Li₃He¹⁰⁺ as a chain with a short middle bond, lowest π state: a lower bound from the local energy of a combination of Slater functions

An electron moves around these fixed nuclei, with positions (x, y, z) in bohr:
  1: charge 2 at (0, 0, −8.74)
  2: charge 3 at (0, 0, −3.54)
  3: charge 3 at (0, 0, 0.46)
  4: charge 3 at (0, 0, 5.66)
E is the lowest level that is odd in x. In atomic units, without the constant repulsion between the nuclei, H = −∇²/2 + V, where V is the sum over the nuclei of −(charge)/(distance from the nucleus). The lowest such state is χ = x times a positive function, as it has no nodes beyond those that its symmetry forces. Since ∇²χ = 0, ∇²(χf) = χΔf, where Δf = ∇²f + 2∇χ·∇f/χ.
A variational calculation with many Gaussians gives E ≈ −2.654 (computed). The task is to prove a lower bound without a basis set.

Terms that are alike share a coefficient, and are written as sums:
  Σ is over all the nuclei
  Σ_A is over nucleus 1
  Σ_B is over nucleus 2
  Σ_D is over nucleus 4
  Σ_K is over the pair (2, 3), 4.0 apart
  Σ_L is over the pair (1, 2), 5.2 apart
  Σ_M is over the pair (3, 4), 5.2 apart
Inside a sum, a is the electron's distance from the first nucleus and b from the second. So |∇a| = 1 and Δa = 4/a, and c = ∇a·∇b is the cosine of the angle between the directions to the two nuclei. Also r² = x² + y² + z².

For a positive function P, which may have cusps but no kink across a surface, the local energy of φ = χP is
  W = Hφ/φ = V − ΔP/(2P).
For any state ψ of this symmetry, integration by parts gives ⟨ψ|H − W|ψ⟩ = ∫|∇ψ − ψ∇φ/φ|²/2 ≥ 0, so E ≥ inf W (Barta's inequality). If P is a linear combination of fixed functions, W ≥ a given bound is one linear constraint on the coefficients for each point, so the best bound comes from linear programs, and needs no integrals. Only a few constraints are active. Adding a multiple of f to P changes W at the rate ((V − W)f − Δf/2)/P. The sum of these rates, weighted by the active constraints' Lagrange multipliers, is the rate at which the best bound starts to change, so it gives the coefficient's sign. The exception is an f that outgrows P far away, as a negative coefficient would then make P negative. Limits are for ε → 0⁺. Where W diverges, the constraint is that its leading coefficient is not negative, and the rates are those of that coefficient. The rates use the printed coefficients. Multipliers and optimized values are only computed. The multipliers add up to 1, apart from those where W diverges, and negligible ones are left out. “Proved” means that P > 0 and W ≥ the bound were verified for all configurations by interval arithmetic on boxes, with 1/r as a coordinate far away, and with each pole bounded through its coefficient. Proved bounds are rounded down, and the gaps and their percentages come from the bounds and E as printed.

Far away, W tends to −k²/2 if P falls off as exp(−kr), so the bound can only approach E if k ≤ √(−2E) ≈ 2.30. Start with equal orbitals on all the nuclei, P = Σ(exp(−2a)). At a nucleus, W has a pole with coefficient 4/P minus the charge. For one nucleus of each kind:
  nucleus 1: P ≈ 1.000, coefficient 2.000
  nucleus 2: P ≈ 1.000, coefficient 1.000
  nucleus 3: P ≈ 1.000, coefficient 1.000
  nucleus 4: P ≈ 1.000, coefficient 1.000
No pole is negative, and E ≥ −3.7 is proved, which leaves a gap of 1.0 to the computed E. W is lowest at (0, 0, −1.5), 2.0 from nuclei 2 and 3, which is constraint (1).

Each new term comes from a scan of simple ones, with exponents and constants sized from the variational calculation. Every candidate in turn is added, with all the coefficients roughly optimized, and is set aside if that fails or makes them very large. One of the rest is picked by how close its bound comes to the computed E, with a penalty for a long formula. The other candidates shown are sampled afterwards, favouring those that gain, but leaving out any that beat it or nearly tie. Pairs of the candidates shown are tried too, though some may be skipped. A pair is kept only if it looks clearly better than those tried that include the term picked and have no tiny coefficient. The search also tries dropping a term that it added earlier. These tries are reported only when they are adopted.

Round 1. About 120 candidates are tried for a term βf, including these:
  f = z² exp(−2√(5 + r²))/(5 + r²), Δf = (2/(5 + r²) − 18z²/((5 + r²)√(5 + r²)) − 18z²/(5 + r²)² + 4r²z²/(5 + r²)² + 10r²z²/((5 + r²)²√(5 + r²)) + 8r²z²/(5 + r²)³) exp(−2√(5 + r²)).
  f = Σ_B(a exp(−2a)), Δf = Σ_B((4/a − 12 + 4a) exp(−2a)). It outgrows P far away, so β ≥ 0.
  f = Σ_K(a exp(−2b)), Δf = Σ_K((4/a − 8a/b + 4a − 4c) exp(−2b)). It outgrows P far away, so β ≥ 0.
  f = z² exp(−3√(5 + r²)), Δf = (2 + 9r²z²/(5 + r²) + 3r²z²/((5 + r²)√(5 + r²)) − 27z²/√(5 + r²)) exp(−3√(5 + r²)).
  f = Σ_A(exp(−2a)/(5 + a)), Δf = Σ_A((−8/(a(5 + a)) + 4/(5 + a) − 4/(a(5 + a)²) + 4/(5 + a)² + 2/(5 + a)³) exp(−2a)).
With all the coefficients optimized again:
  f | rate at (1) | best β | bound
  z² exp(−2√(5 + r²))/(5 + r²) | 0.11 | 9.2 | −3.21
  Σ_B(a exp(−2a)) | 0.43 | 0.50 | −3.58
  Σ_K(a exp(−2b)) | −1.6 | no gain (meaning under about 1% of what is left to gain)
  z² exp(−3√(5 + r²)) | 0.057 | 32 | −3.27
  Σ_A(exp(−2a)/(5 + a)) | −0.0000018 | no gain
Keep z² exp(−2√(5 + r²))/(5 + r²), so that P = Σ(exp(−2a)) + βz² exp(−2√(5 + r²))/(5 + r²).
With β = 9, E ≥ −3.22 is proved, which leaves a gap of 0.57.
At the optimum, the active constraints are:
  (1) (0, 0, 3.26), 2.4 from nucleus 4: multiplier 0.56
  (2) (2.5, 0, −0.3), 2.6 from nucleus 3: multiplier 0.44

Round 2. About 120 candidates are tried for a term γf, including these:
  f = Σ_M(b² exp(−2a)), Δf = Σ_M((10 − 8b²/a + 4b² − 8bc) exp(−2a)). It outgrows P far away, so γ ≥ 0.
  f = Σ_M(ab exp(−1.5a − 1.5b)), Δf = Σ_M((4a/b + 4b/a − 9a − 9b + 2c + 4.5ab − 3ac − 3bc + 4.5abc) exp(−1.5a − 1.5b)).
  f = Σ_K(exp(−a − 2b)), Δf = Σ_K((−4/a − 8/b + 5 + 4c) exp(−a − 2b)).
  f = Σ_K((a² − b²) exp(−3a)), Δf = Σ_K((−24a + 12b²/a + 9a² − 9b² + 12bc) exp(−3a)).
  f = Σ_D(a³ exp(−2a)), Δf = Σ_D((18a − 20a² + 4a³) exp(−2a)). It outgrows P far away, so γ ≥ 0.
  f = Σ_K((a + b)² exp(−a − b)), Δf = Σ_K((8(a + b)/a − 4(a + b)²/a + 8(a + b)/b − 4(a + b)²/b + 4(1 + c) − 8(1 + c)(a + b) + 2(1 + c)(a + b)²) exp(−a − b)). It outgrows P far away, so γ ≥ 0.
With all the coefficients optimized again:
  f | rates at (1), (2) | weighted sum | best γ | bound
  Σ_M(b² exp(−2a)) | −4.2, 17 | 5.1 | 0.085 | −3.13
  Σ_M(ab exp(−1.5a − 1.5b)) | 0.42, −0.0018 | 0.23 | 0.083 | −3.19
  Σ_K(exp(−a − 2b)) | −0.00072, −0.0087 | −0.0042 | no gain
  Σ_K((a² − b²) exp(−3a)) | −0.000010, −0.0039 | −0.0017 | no gain
  Σ_D(a³ exp(−2a)) | 7.1, −0.0039 | 4.0 | 0.0050 | −3.19
  Σ_K((a + b)² exp(−a − b)) | −0.056, 8.7 | 3.8 | 0.28 | −3.10
Keep Σ_K((a + b)² exp(−a − b)), so that P = Σ(exp(−2a)) + βz² exp(−2√(5 + r²))/(5 + r²) + γ Σ_K((a + b)² exp(−a − b)).
With γ = 0.3 and β = 30, E ≥ −3.12 is proved, which leaves a gap of 0.47.

Round 3. So far k = 2. Try other values in P = Σ(exp(−ka)) + βz² exp(−k√(5 + r²))/(5 + r²) + γ Σ_K((a + b)² exp(−0.5ka − 0.5kb)), optimizing the coefficients for each:
  k = 1.6: −2.97
  k = 1.8: −3.00
  k = 2: −3.10
  k = 2.1: −3.19
  k = 2.3: −3.41
Keep k = 1.6, so that P = Σ(exp(−1.6a)) + βz² exp(−1.6√(5 + r²))/(5 + r²) + γ Σ_K((a + b)² exp(−0.8a − 0.8b)).
With γ = 0 and β = 10, E ≥ −2.97 is proved, which leaves a gap of 0.32.

Round 4. About 120 candidates are tried for a term δf, including these:
  f = Σ_K(b exp(−1.6a)), Δf = Σ_K((4/b − 6.4b/a + 2.56b − 3.2c) exp(−1.6a)).
  f = Σ_L(a exp(−1.6b)), Δf = Σ_L((4/a − 6.4a/b + 2.56a − 3.2c) exp(−1.6b)).
  f = Σ_L(exp(−1.6a)/(1 + b)), Δf = Σ_L((−6.4/(a(1 + b)) + 2.56/(1 + b) − 4/(b(1 + b)²) + 3.2c/(1 + b)² + 2/(1 + b)³) exp(−1.6a)).
  f = Σ_K((a² − b²) exp(−3a)).
  f = Σ_L(exp(−1.6a − 0.8b)), Δf = Σ_L((−6.4/a − 3.2/b + 3.2 + 2.56c) exp(−1.6a − 0.8b)).
  f = Σ_K(exp(−0.8a − 0.8b)/(a + b)), Δf = Σ_K((−3.2/(a(a + b)) − 3.2/(b(a + b)) + 1.28(1 + c)/(a + b) − 4/(a(a + b)²) − 4/(b(a + b)²) + 3.2(1 + c)/(a + b)² + 4(1 + c)/(a + b)³) exp(−0.8a − 0.8b)).
  f = Σ_D(a³ exp(−1.6a)), Δf = Σ_D((18a − 16a² + 2.56a³) exp(−1.6a)). It outgrows P far away, so δ ≥ 0.
With all the coefficients optimized again:
  f | best δ | bound
  Σ_K(b exp(−1.6a)) | −0.086 | −2.90
  Σ_L(a exp(−1.6b)) | 0.041 | −2.95
  Σ_L(exp(−1.6a)/(1 + b)) | no gain
  Σ_K((a² − b²) exp(−3a)) | 0.0035 | −2.96
  Σ_L(exp(−1.6a − 0.8b)) | no gain
  Σ_K(exp(−0.8a − 0.8b)/(a + b)) | 13 | −2.84
  Σ_D(a³ exp(−1.6a)) | no gain
Keep Σ_K(exp(−0.8a − 0.8b)/(a + b)), so that P = Σ(exp(−1.6a)) + βz² exp(−1.6√(5 + r²))/(5 + r²) + γ Σ_K((a + b)² exp(−0.8a − 0.8b)) + δ Σ_K(exp(−0.8a − 0.8b)/(a + b)).
With δ = 10, γ = 0 and β = 7, E ≥ −2.842 is proved, which leaves a gap of 0.19.

Round 5. The term Σ_K((a + b)² exp(−0.8a − 0.8b)) now adds little, as the others alone can reach −2.836.
Drop it, so that P = Σ(exp(−1.6a)) + βz² exp(−1.6√(5 + r²))/(5 + r²) + δ Σ_K(exp(−0.8a − 0.8b)/(a + b)).
With δ = 10 and β = 6.7, E ≥ −2.837 is proved, which leaves a gap of 0.18.
At the optimum, the active constraints are:
  (1) (0, 0, 3.3), 2.4 from nucleus 4: multiplier 0.56
  (2) (1.3, 0, 0), 1.4 from nucleus 3: multiplier 0.44

Round 6. About 120 candidates are tried for a term γf, including these:
  f = Σ_M(exp(−1.6a − 0.8b)), Δf = Σ_M((−6.4/a − 3.2/b + 3.2 + 2.56c) exp(−1.6a − 0.8b)).
  f = Σ_M((a − b) exp(−1.6a)), Δf = Σ_M((4/a − 4/b − 9.6 + 6.4b/a + 2.56a − 2.56b + 3.2c) exp(−1.6a)).
  f = Σ_M(exp(−0.8a − 1.6b)), Δf = Σ_M((−3.2/a − 6.4/b + 3.2 + 2.56c) exp(−0.8a − 1.6b)).
  f = Σ_M(exp(−1.6a)/(1 + b)), Δf = Σ_M((−6.4/(a(1 + b)) + 2.56/(1 + b) − 4/(b(1 + b)²) + 3.2c/(1 + b)² + 2/(1 + b)³) exp(−1.6a)).
With all the coefficients optimized again:
  f | rates at (1), (2) | weighted sum | best γ | bound
  Σ_M(exp(−1.6a − 0.8b)) | 0.053, −0.0042 | 0.028 | 5.6 | −2.724
  Σ_M((a − b) exp(−1.6a)) | 0.82, −0.82 | 0.098 | 0.029 | −2.833
  Σ_M(exp(−0.8a − 1.6b)) | 0.085, −0.00031 | 0.047 | 14 | −2.721
  Σ_M(exp(−1.6a)/(1 + b)) | 0.030, 0.0071 | 0.020 | 9.4 | −2.740
Keep Σ_M(exp(−0.8a − 1.6b)), so that P = Σ(exp(−1.6a)) + βz² exp(−1.6√(5 + r²))/(5 + r²) + δ Σ_K(exp(−0.8a − 0.8b)/(a + b)) + γ Σ_M(exp(−0.8a − 1.6b)).
With γ = 20, δ = 9 and β = −0.9, E ≥ −2.724 is proved, which leaves a gap of 0.070.
At the optimum, the active constraints are:
  (1) (0, 0, −5.9), 2.4 from nucleus 2: multiplier 0.852
  (2) (1.577, 0, −0.673), 1.9 from nucleus 3: multiplier 0.14
  (3) (1, 0, 1.8), 1.7 from nucleus 3: multiplier 0.008

Round 7. About 110 candidates are tried for a term ηf, including these:
  f = Σ_L((a + b)² exp(−0.8a − 0.8b)), Δf = Σ_L((8(a + b)/a − 3.2(a + b)²/a + 8(a + b)/b − 3.2(a + b)²/b + 4(1 + c) − 6.4(1 + c)(a + b) + 1.28(1 + c)(a + b)²) exp(−0.8a − 0.8b)). It outgrows P far away, so η ≥ 0.
  f = Σ_M((a − b) exp(−1.6a)).
  f = Σ_K(exp(−1.6a − 0.8b)), Δf = Σ_K((−6.4/a − 3.2/b + 3.2 + 2.56c) exp(−1.6a − 0.8b)).
  f = Σ_K(exp(−1.6a)/(1 + b)), Δf = Σ_K((−6.4/(a(1 + b)) + 2.56/(1 + b) − 4/(b(1 + b)²) + 3.2c/(1 + b)² + 2/(1 + b)³) exp(−1.6a)).
  f = Σ_K(exp(−1.6a)/(5 + b)), Δf = Σ_K((−6.4/(a(5 + b)) + 2.56/(5 + b) − 4/(b(5 + b)²) + 3.2c/(5 + b)² + 2/(5 + b)³) exp(−1.6a)).
With all the coefficients optimized again:
  f | rates at (1), (2), (3) | weighted sum | best η | bound
  Σ_L((a + b)² exp(−0.8a − 0.8b)) | 8.1, −0.11, −0.0093 | 6.9 | 0.00048 | −2.718
  Σ_M((a − b) exp(−1.6a)) | 0.0042, 0.0055, 1.5 | 0.016 | no gain
  Σ_K(exp(−1.6a − 0.8b)) | −0.0052, −0.0013, −0.00096 | −0.0046 | −1.7 | −2.715
  Σ_K(exp(−1.6a)/(1 + b)) | −0.0092, −0.011, −0.0011 | −0.0094 | −1.2 | −2.711
  Σ_K(exp(−1.6a)/(5 + b)) | −0.0018, −0.0059, −0.00041 | −0.0024 | −3.1 | −2.713
Keep Σ_K(exp(−1.6a)/(1 + b)), so that P = Σ(exp(−1.6a)) + βz² exp(−1.6√(5 + r²))/(5 + r²) + δ Σ_K(exp(−0.8a − 0.8b)/(a + b)) + γ Σ_M(exp(−0.8a − 1.6b)) + η Σ_K(exp(−1.6a)/(1 + b)).
With η = −1.2, γ = 20, δ = 9 and β = −0.6, E ≥ −2.712 is proved, which leaves a gap of 0.058.
The search went further, but those steps are left out, as each gained little or was not proved.

In all, P = Σ(exp(−1.6a)) − 0.6z² exp(−1.6√(5 + r²))/(5 + r²) + 9 Σ_K(exp(−0.8a − 0.8b)/(a + b)) + 20 Σ_M(exp(−0.8a − 1.6b)) − 1.2 Σ_K(exp(−1.6a)/(1 + b))
gives E ≥ −2.712. The gap is 2.2% of the binding energy, −E.